Is there a gap in a qubit chain with the move 0011 ↔ 1010?

Each site of an infinite chain has the states |0⟩, |1⟩, and H = Σhᵢ, where hᵢ acts on 4 consecutive sites as P₁ + P₂, with orthogonal projectors on
P₁: |0011⟩ − 2|1010⟩
P₂: |0010⟩
Bound Δ, the infimum of the positive spectrum over all finite defects and domain walls between zero-energy states.

All bounds are rounded outwards (lower ones down, upper ones up). The percentage width comes from the printed bounds, as does the percentage after “at least”, which is rounded down.

The moves conserve the count N(1). Up to period 3, the repeating patterns on which no term acts are 0, 1 and 011.

Upper bounds. H maps a finite defect in such patterns only to other shapes and positions of it, and any positive level among these is at least Δ. A search of thousands of defects for low levels gave these examples:
- …111 010000 111…, …111 0011000 111…, …111 01001010 111…, …111 001101010 111… and …111 001001110 111… form a closed class, which stays in place. On it 5H = [[5,−2,−2,0,0], [−2,2,0,−2,0], [−2,0,13,−2,0], [0,−2,−2,9,−2], [0,0,0,−2,6]]. Here the lowest level is at most 0.08806, a root of 125x⁴ − 750x³ + 1425x² − 892x + 68.
- …111 011011000 111…, …111 01101101010 111…, …111 01101001110 111…, …111 01001101110 111… and …111 001101101110 111… form a closed class, which stays in place. On it 5H = [[1,−2,0,0,0], [−2,8,−2,0,0], [0,−2,5,−2,0], [0,0,−2,5,−2], [0,0,0,−2,1]]. Here there is 1 zero mode, and the next level is at most 0.08471, a root of 625x⁴ − 2500x³ + 3150x² − 1300x + 89.
- …111 010011000 111… belongs to a closed class of 9 shapes, which stays in place. Here the lowest level is at most 0.08087.
- …101101 01 000… reaches more than 1000 shapes. Keeping 3, 10, 40, 200, 1000 of them, always adding the narrowest neighbour (widths up to 5, 26, 116, 596, 2996), and minimizing ⟨H²⟩/⟨H⟩, which ignores zero modes, gives Δ ≤ 0.106, 0.0763, 0.0763, 0.0763, 0.0763.

On 5 sites, h₁+h₂ splits the strings on which it acts into connected classes:
00010 (and 3 more with this spectrum): 1
00011 01010 (and 3 more with this spectrum): [[1,−2], [−2,4]]/5, eigenvalues 0, 1

On 7 sites, h₁+h₂+h₃+h₄ has these classes:
0000010 (and 23 more with this spectrum): 1
0000011 0001010 (and 3 more with this spectrum): [[1,−2], [−2,9]]/5, characteristic polynomial 5x² − 10x + 1, eigenvalues (5 − 2√5)/5, (5 + 2√5)/5
0001100 0101000 (and 15 more with this spectrum): [[1,−2], [−2,4]]/5, eigenvalues 0, 1
0001110 0100011 0101010 (and 3 more with this spectrum): [[1,0,−2], [0,1,−2], [−2,−2,8]]/5, eigenvalues 0, 1/5, 9/5
0010010: 2
0010011 0011010 1010010: [[6,−2,0], [−2,5,−2], [0,−2,9]]/5, eigenvalues 3/5, 7/5, 2
0011011 1010011 1011010: [[1,−2,0], [−2,5,−2], [0,−2,4]]/5, eigenvalues 0, 3/5, 7/5

Lower bounds. Let εₘ be the least nonzero level of m consecutive terms with open ends. Terms more than 3 apart commute, so their products are ≥ 0, and ‖h‖ ≤ 1. Squaring the block and adding its translates, as Knabe did, then gives Δ ≥ (mεₘ − 3²)/(m − 3), which no length below makes positive. More flexibly, a semidefinite program makes Σᵢⱼhᵢhⱼ/(m − |i − j|) − γΣhᵢ/m + Y⊗1 − 1⊗Y ≥ 0 on the block, where Y acts on the excited states of m − 1 terms, within each class of strings that they connect. Over all translates Y cancels and only distant products are missing, so H² ≥ γH and Δ ≥ γ.
m | largest matrix | εₘ ≥ | in the class of | unknowns in Y | γ | seconds
4 | 3 | 0.1055 | 0000011 | 26 | fails (≈ −0.60) | 0.04
5 | 5 | 0.1055 | 00000011 | 74 | fails (≈ −0.20) | 0.08
6 | 5 | 0.0880 | 001001110 | 194 | fails (≈ −0.00096) | 0.2
7 | 8 | 0.0880 | 0001001110 | 485 | 0.0154 | 3
8 | 8 | 0.0880 | 00010011100 | 1176 | 0.0270 | 9
9 | 13 | 0.0808 | 001001101110 | 2789 | 0.0476 | 22

What mattered at m = 8. Each version of that inequality is limited by a worst block state (uncertified), whose products at distance 0, 1, … add up to about the best γ, in units of its energy. With Y = 0 it has 4, 5, 3, 17, 22, 24, 17, 8% of its energy on successive terms (averaged over degenerate states), whereas Y forces equal shares.
version | % of its energy in the leading parts of h | products by distance | γ
Y = 0 | P₁: 75, P₂: 25 | 1.000, ≈0, −0.957, −0.310, ≈0, 0.005, ≈0, ≈0 | none
no products beyond distance 3 | P₁: 97, P₂: 3 | 1.000, ≈0, −1.112, −0.125 | none
full | P₁: 100 | 1.0000, ≈0, −0.6882, −0.3316, 0.0001, 0.0457, ≈0, 0.0012 | 0.0270

So 0.0476 ≤ Δ ≤ 0.0763, a width of 38% of the upper bound. The level ε₉ exceeds Δ by at least 5.8%.